Weighted Anderson clusters for the spin-(½, 1, 1) Heisenberg distorted diamond chain

Each cell n ∈ ℤ has spins aₙ, bₙ and cₙ of lengths ½, 1 and 1 (ħ = 1), and

H = Σₙ [aₙ·bₙ + cₙ·aₙ₊₁ + 0.5 bₙ·cₙ + 0.25 (aₙ·cₙ + bₙ·aₙ₊₁)].

Bound the ground-state energy per cell, e, by sharing each coupling among its copies in a finite cluster, equally and then optimally.

Gaps come from the printed, rounded bounds.

If the translates of K add up to H, then e is at least K's lowest level. All bounds are verified and rounded outwards. On the consecutive sites a₁, b₁, c₁, a₂ (written a₁…a₂), equal shares give

K = a₁·b₁ + c₁·a₂ + (1/2) b₁·c₁ + (1/4) (a₁·c₁ + b₁·a₂).

For total spin 0, with a₁ + b₁ of length ½ or 3/2, the matrix is [[−5/2, 0], [0, −1/4]]. The sectors of K begin at −2.5 for total spin 0 (2 multiplets), −1.872 for 1 (4), −0.25 for 2 (3) and 1.75 for 3 (1). So e ≥ −2.5.

On a₁…b₂, equal shares give

K = (1/2) (a₁·b₁ + a₂·b₂ + b₁·c₁) + c₁·a₂ + (1/4) (a₁·c₁ + b₁·a₂).

The sectors of K begin at −1.748 for total spin 0 (4 multiplets), −2.129 for 1 (9), −1.574 for 2 (8), −0.518 for 3 (4) and 1.75 for 4 (1). So e ≥ −2.129.

The lowest multiplet has ⟨a₁·b₁⟩ = −0.99 and ⟨a₂·b₂⟩ = −0.51. To first order, moving part of a positive coupling to a copy with a higher mean raises the level. Optimizing and rounding gives

K = 0.25 a₁·b₁ + 0.75 a₂·b₂ + c₁·a₂ + 0.5 b₁·c₁ + 0.25 a₁·c₁ + 0.25 b₁·a₂.

The sectors of K begin at −2.033 for total spin 0, −2.048 for 1, −1.666 for 2, −0.753 for 3 and 1.75 for 4. So e ≥ −2.048.

Matrix-product states of bond dimension χ give e ≤ −1.959 (χ = 2), −1.994 (χ = 4), −2.000 (χ = 8) and −2.002 (χ = 16 to 48). For 9 of the 17 clusters tried, picked by their results, the table has the lower bound with equal shares, that level's total spin, and the bound with optimized shares. A gap is the distance to −2.002 as a fraction of |e| ≈ 2.002.

cluster | spins | states | equal shares | total spin | gap | optimized | gap | time
a₁…a₂ | 4 | 36 | −2.5 | 0 | 25% | −2.5 | 25% | 0.01 s
b₁…c₂ | 5 | 162 | −2.048 | ½ | 2.3% | −2.048 | 2.3% | 0.02 s
c₁…b₃ | 6 | 324 | −2.110 | 0 | 5.4% | −2.048 | 2.3% | 0.04 s
a₁…a₃ | 7 | 648 | −2.217 | ½ | 11% | −2.035 | 1.6% | 0.05 s
b₁…b₃ | 7 | 972 | −2.061 | 1 | 2.9% | −2.026 | 1.2% | 0.1 s
c₁…c₃ | 7 | 972 | −2.061 | 1 | 2.9% | −2.026 | 1.2% | 0.1 s
a₁…b₃ | 8 | 1944 | −2.11201 | ½ | 5.5% | −2.025 | 1.1% | 0.2 s
c₁…b₄ | 9 | 5832 | −2.039 | 3/2 | 1.8% | −2.017 | 0.75% | 0.3 s
b₁…b₄ | 10 | 17496 | −2.049 | ½ | 2.3% | −2.016 | 0.70% | 0.9 s

So −2.016 ≤ e ≤ −2.002. The lower bound comes from the row b₁…b₄, whose shares are listed below. Optimized, b₁…b₃ already beats the −2.039 of nine spins with equal shares. The cluster a₁…a₃, which cuts c₀·a₁, b₀·a₁ on the left and a₃·b₃, a₃·c₃ on the right, leaves an optimized gap of 0.033, which is 1.4 times the 0.024 of b₁…b₃, which cuts a₁·b₁, a₁·c₁ on the left and b₃·c₃, a₃·c₃, b₃·a₄ on the right. On a₁…b₃ optimizing gains 0.08701. With the rest kept equal, reweighting aₙ·bₙ and cₙ·aₙ₊₁ alone recovers 96% of the unrounded gain; bₙ·cₙ alone, 28%; aₙ·cₙ and bₙ·aₙ₊₁ alone, 32% (separate gains need not add up).

On b₁…b₄, the rounded shares below, listed from left to right, prove e ≥ −2.016. At the optimum, some state of the lowest level gives all copies of a term one mean. The means are uncertified.

term | copies' means at equal shares | new shares | common mean at the optimum | trial state
aₙ·bₙ | −0.79, −0.63, −0.82 | 0.29, 0.56, 0.15 | −0.712 | −0.710
cₙ·aₙ₊₁ | −0.61, −0.78, −0.64 | 0.23, 0.54, 0.23 | −0.713 | −0.710
bₙ·cₙ | −1.82, −1.38, −1.62 | 0.03, 0.23, 0.24 | −1.550 | −1.521
aₙ·cₙ | 0.30, 0.36 | 0.09, 0.16 | 0.367 | 0.356
bₙ·aₙ₊₁ | 0.44, 0.30, 0.39 | 0.06, 0.12, 0.07 | 0.371 | 0.356

Periodic rings have the uncertified energies per cell −2.0480 for 2 cells (below [−2.016, −2.002]) and −1.9649 for 3 (above).

With coupling J on aₙ·cₙ and bₙ·aₙ₊₁, the cluster a₁…b₂ has these rounded best shares. The upper bounds use χ ≤ 16.

J | equal-share bound | shares of aₙ·bₙ | e ≥ | e ≤
0.125 | −2.223 | 0.25, 0.75 | −2.154 | −2.094
0.375 | −2.055 | 0.3, 0.7 | −1.982 | −1.916
0.5 | −2.023 | 0.4, 0.6 | −2.003 | −1.841
0.75 | −2.160 | 7/12, 5/12 | −2.148 | −1.822